Pairing of 30 active neutrons in the orbits below ²⁰⁸Pb: quasi-spin bounds

Above a frozen core, the model keeps five levels (f7/2, i13/2, p3/2, f5/2, p1/2) at ε = 0, 0.7, 1.4, 1.7, 2.3 MeV, with room for Ω = 4, 7, 2, 3, 1 time-reversed pairs. All 30 neutrons are paired (seniority 0). With p_j pairs in level j, and S₊ = Σ S_j₊ creating a pair in any state,
H = 1.4 p₂ + 2.8 p₃ + 3.4 p₄ + 4.6 p₅ − G S₊S₋, G = 0.6 MeV.
Bound the lowest energy E in this sector.

Bounds are rounded outwards (lower ones down, upper ones up), and the terms that go into them to the safe side. Gaps come from the printed numbers, unless stated otherwise.

The levels are quasi-spins 2, 7/2, 1, 3/2, 1/2, with S_j₊S_j₋ = p_j(Ω_j − p_j + 1). The Fermi sea p = (4, 7, 2, 2, 0) gives E ≤ 22.2 − 0.6·(4·1 + 7·1 + 2·1 + 2·2) = 12. The total quasi-spin is ≤ 17/2, so its Casimir gives S₊S₋ ≤ 15·3 = 45 and E ≥ 22.2 − 0.6·45 = −4.8. The state φ that attains 45 fills each level to 15/17, and has energy (15/17)·30.2 − 27 ≤ −0.35.

Cauchy–Schwarz. Here the hole ordering S₊S₋ = S₋S₊ + 13 does better. With weights w = 0.197, 0.391, 0.128, 0.205, 0.079 of sum 1, S₋S₊ ≤ Σ S_j₋S_j₊/w_j, so H ≥ Σ f_j(p_j) − 7.8 with convex f_j:
f₁ = −(0.6/0.197)(p + 1)(4 − p), increments −6.09, 0, 6.09, 12.18
f₂ = 1.4 p − (0.6/0.391)(p + 1)(7 − p), increments −6.27, −3.20, −0.13, 2.93, 6.00, 9.07, 12.14
f₃ = 2.8 p − (0.6/0.128)(p + 1)(2 − p), increments 2.80, 12.18
f₄ = 3.4 p − (0.6/0.205)(p + 1)(3 − p), increments 0.47, 6.33, 12.18
f₅ = 4.6 p − (0.6/0.079)(p + 1)(1 − p), increments 12.19
The 15 smallest increments end at 12.18 (next: 12.18) and give p = (3, 7, 2, 3, 0), so E ≥ −12.183 + 9.8 + 5.6 + 10.2 − 7.595 − 7.8 ≥ −1.98.

Hole pairs as bosons. The full levels have Σ 2ε_jΩ_j = 30.2, and S₊S₋ = S₋S₊ + 13. Since Ω_j − p_j ≥ S_j₋S_j₊/Ω_j, Cauchy–Schwarz shows that each of the 2 missing pairs takes away at most z, for any z > 4.6 with G Σ Ω_j/(z − 2ε_j) ≤ 1. At z = 12.168 that sum is 0.6·(4/12.168 + 7/10.768 + 2/9.368 + 3/8.768 + 1/7.568) < 1, so E ≥ 30.2 − 7.8 − 2·12.168 ≥ −1.94.

Schur complement. The state φ draws 15 of 17 places without replacement, so its energy variance is (15·2/16)·[85.24/17 − (30.2/17)²] ≤ 3.485. Orthogonal to φ the quasi-spin is ≤ 15/2, so S₊S₋ ≤ 14·2 and H ≥ 22.2 − 0.6·28 = 5.4. With φ's energy rounded down, the lower root of (−0.353 − E)(5.4 − E) = 3.485 gives E ≥ −0.906.

Barta. No off-diagonal element of H is positive, so E is at least the least local energy Hψ/ψ of any ψ > 0. With the amplitude Π x_j^p_j on each placement of the 15 pairs, Hψ/ψ = Σ 2ε_j p_j − G[15 + (Σ p_j/x_j)(Σ (Ω_j − p_j) x_j)]. For x = 1, 0.8849, 0.7699, 0.7205, 0.6229, the five lowest of the 14 fillings p and the highest are
(4, 7, 0, 3, 1): 24.6 − 0.6·(15 + 17.67967·1.5398) ≥ −0.7339
(2, 7, 2, 3, 1): 30.2 − 0.6·(15 + 18.27741·2) ≥ −0.7329
(4, 5, 2, 3, 1): 27.4 − 0.6·(15 + 18.01727·1.7698) ≥ −0.7322
(4, 7, 2, 1, 1): 23.4 − 0.6·(15 + 17.50156·1.441) ≥ −0.7319
(4, 7, 2, 2, 0): 22.2 − 0.6·(15 + 17.28409·1.3434) ≥ −0.7317
(3, 7, 2, 3, 0): 25.6 − 0.6·(15 + 17.67202·1.6229) ≥ −0.6080
So E ≥ −0.7339.

The projected BCS state (S₁₊ + 0.88 S₂₊ + 0.77 S₃₊ + 0.72 S₄₊ + 0.62 S₅₊)¹⁵|0⟩/15! has a squared norm of about 0.905, the t¹⁵ coefficient of (1 + t)⁴ (1 + 0.7744 t)⁷ (1 + 0.5929 t)² (1 + 0.5184 t)³ (1 + 0.3844 t). It has ⟨p⟩ ≈ 3.67, 6.26, 1.73, 2.54, 0.799 and, from unrounded values, Σ 2ε_j⟨p_j⟩ ≤ 25.9224 and ⟨S₊S₋⟩ ≥ 44.38389, so E ≤ 25.9224 − 0.6·44.38389 ≤ −0.7079. Barta's least and greatest local energies Hψ/ψ for a converged ψ > 0 (14 components, 10 ms) give −0.7082 ≤ E ≤ −0.7081, with ⟨p⟩ ≈ 3.67, 6.26, 1.73, 2.54, 0.801. That upper bound is a gain of 12.7081 MeV on the sea, of which this projected state misses 0.0016%.

The column G = 0.6 gives the gap from each lower bound above to −0.7081, as a share of that gain. The other two use their own gains, and retuned, unrounded bounds.
method | G = 0.15 | G = 0.6 | G = 2.4 | time
Casimir | 230% | 32% | 6.9% | <1 ms
Cauchy–Schwarz | 44% | 10% | 7.6% | 40 ms
bosons | 45% | 9.7% | 4.3% | 0.1 s
Schur | 120% | 1.6% | 0.015% | <1 ms
Barta | 9.4% | 0.20% | 0.0089% | 20 ms